⁸⁴Nb in the p1/2–g9/2 shell model with pairing and quadrupole forces, spin 3

⁸⁴Nb is modelled as three protons and five neutrons outside an inert ⁷⁶Sr core, in the finite basis of the orbits 1p1/2 and 0g9/2 at ε = 0 and 0.9 MeV. They interact only through isovector pairing of time-reversed states, with G = 0.15 MeV (so that a J = 0 pair in one orbit gains (j + ½)G), and the force −0.05 MeV·(r₁r₂/b²)² P₂(cos θ₁₂) between distinct nucleons, for oscillator orbitals of length b. Bound E, the lowest of the 762 levels with spin I = 3 and either parity.

After allowing for any numerical error, bounds are rounded outwards (lower ones down, upper ones up). Gaps come from the printed numbers.

Diagonal elements of the interaction V, in MeV:
p1/2–p1/2, J = 0, 1: −0.15, 0
p1/2–g9/2, J = 4, 5: 0, 0 (T = 0) and 0, 0 (T = 1)
g9/2–g9/2, J = 0…9: −1.12, −0.32, −0.24, −0.13, −0.01, 0.11, 0.18, 0.18, 0.07, −0.20
Between J = 0 pairs in p1/2, g9/2, V ≈ [−0.15, −0.34; −0.34, −1.12].

Average over all determinants of protons (p1/2)² (g9/2)¹, neutrons (p1/2)² (g9/2)³. Pair counts times means of the unrounded V, isospin 0 then 1, are 3·0 + 3·(−0.150) for p1/2–p1/2 and 1.65·(−0.033) + 4.35·0.024 for g9/2–g9/2, with a mean of 0 for the other 16 pairs. With Σε = 3.6, this centroid, taken without regard to spin, is 3.20.

H is the sum over 28 pairs of V + (ε₁ + ε₂)/7, whose lowest eigenvalues, with their (J, T), are at least −0.993 (0⁺, 1), −0.066 (1⁺, 0), −0.017 (0⁺, 1) and −0.001 (1⁺, 0). So E ≥ 28·(−0.993) ≥ −27.81. By Yang's bound one pair state holds at most 8·18/(2·24) = 3 pairs, so filling the multiplets gives E ≥ 9·(−0.993) + 9·(−0.066) + 9·(−0.017) + 1·(−0.001) ≥ −9.69.

Minimizing ⟨H⟩ over two-body density matrices that obey necessary conditions gives a lower bound. Coupled to good angular momentum, the matrix has 18 entries, with ⟨I²⟩ = 12 (which fixes the spin only on average) and ⟨T²⟩ ≥ 2. D, Q and G require ⟨O†O⟩ ≥ 0 for O = aa, a†a† and a†a, and T1 and T2 require ⟨O†O + OO†⟩ ≥ 0 for a†a†a† and a†a†a, in blocks labelled by the rank, parity and isospin of O. Where a row's optimum clearly violates a block not yet imposed, one is named. The last row gives up isospin averaging, to fix exactly Z = 3 valence protons.
conditions | blocks, largest size | E ≥ | gap | violated eigenvalue | time
D | 14, 2 | −15.47 | 1382% | G(1⁺, 0): −4.1 | 20 ms
DQ | 28, 2 | −14.95 | 1340% | G(1⁺, 0): −3.0 | 20 ms
DG | 38, 2 | −0.23 | 172% | Q(1⁺, 0): −0.12 | 30 ms
DQG | 52, 2 | −0.22 | 171% | T2(1/2⁻, 1/2): −0.079 | 40 ms
+T1 | 93, 5 | −0.22 | 171% | T2(1/2⁻, 1/2): −0.079 | 70 ms
+T2 | 140, 16 | 0.36 | 125% | – | 0.2 s
+sharp Z | 156, 32 | 0.54 | 111% | – | 0.5 s
From above, diagonalization in the better parity sector (4,836 states, 1 s) gives 1.94. So 0.54 ≤ E ≤ 1.94 MeV, with the lower bound from the +sharp Z row, whose own certificate isn't printed. Gaps to that upper bound are shares of 1.26 MeV, the trial state's gain below the centroid.

In the trial state, the DQG certificate's squares make up its gap of 2.16 MeV (G 93%, D 7%, Q under 1%). Of its 24 G blocks, these matter most. Listed, from unrounded values, are the lowest eigenvalue at the DQ optimum, the MeV lost if the block is dropped, its squares' value in the trial state, and the main transitions in its leading square.
block | eigenvalue | loss | value | transitions
(5⁻, 0) | −1.53 | 0.41 | 0.11 | 89% g9/2→p1/2, 11% p1/2→g9/2
(1⁺, 0) | −3.00 | 0.40 | 0.001 | 92% p1/2→p1/2, 8% g9/2→g9/2
(4⁻, 0) | −1.53 | 0.39 | 0.09 | 89% g9/2→p1/2, 11% p1/2→g9/2
(0⁺, 1) | −0.20 | 0.33 | 0.10 | 98% g9/2→g9/2
(3⁺, 0) | −0.56 | 0.32 | 0.49 | 100% g9/2→g9/2
(1⁺, 1) | −0.77 | 0.13 | 0.59 | 100% g9/2→g9/2
(7⁺, 0) | −0.76 | 0.11 | 0.36 | 100% g9/2→g9/2
(9⁺, 0) | −0.76 | 0.097 | 0.17 | 100% g9/2→g9/2

The orbits' occupations (uncertified), and the number of pairs in the fullest J = 0 isotriplet:
optimum | p1/2 | g9/2 | pairs
DQ | 2.00 | 6.00 | 17.58
DQG | 2.88 | 5.12 | 3.16
+T1 | 2.88 | 5.12 | 3.16
+T2 | 3.53 | 4.47 | 3.05
diagonalization | 3.82 | 4.18 | 2.90

With ⟨H⟩ ≤ 1.94 added, the last rung proves that the lowest state has, on average, 1.01 to 4.00 nucleons in p1/2 and 3.99 to 6.99 in g9/2.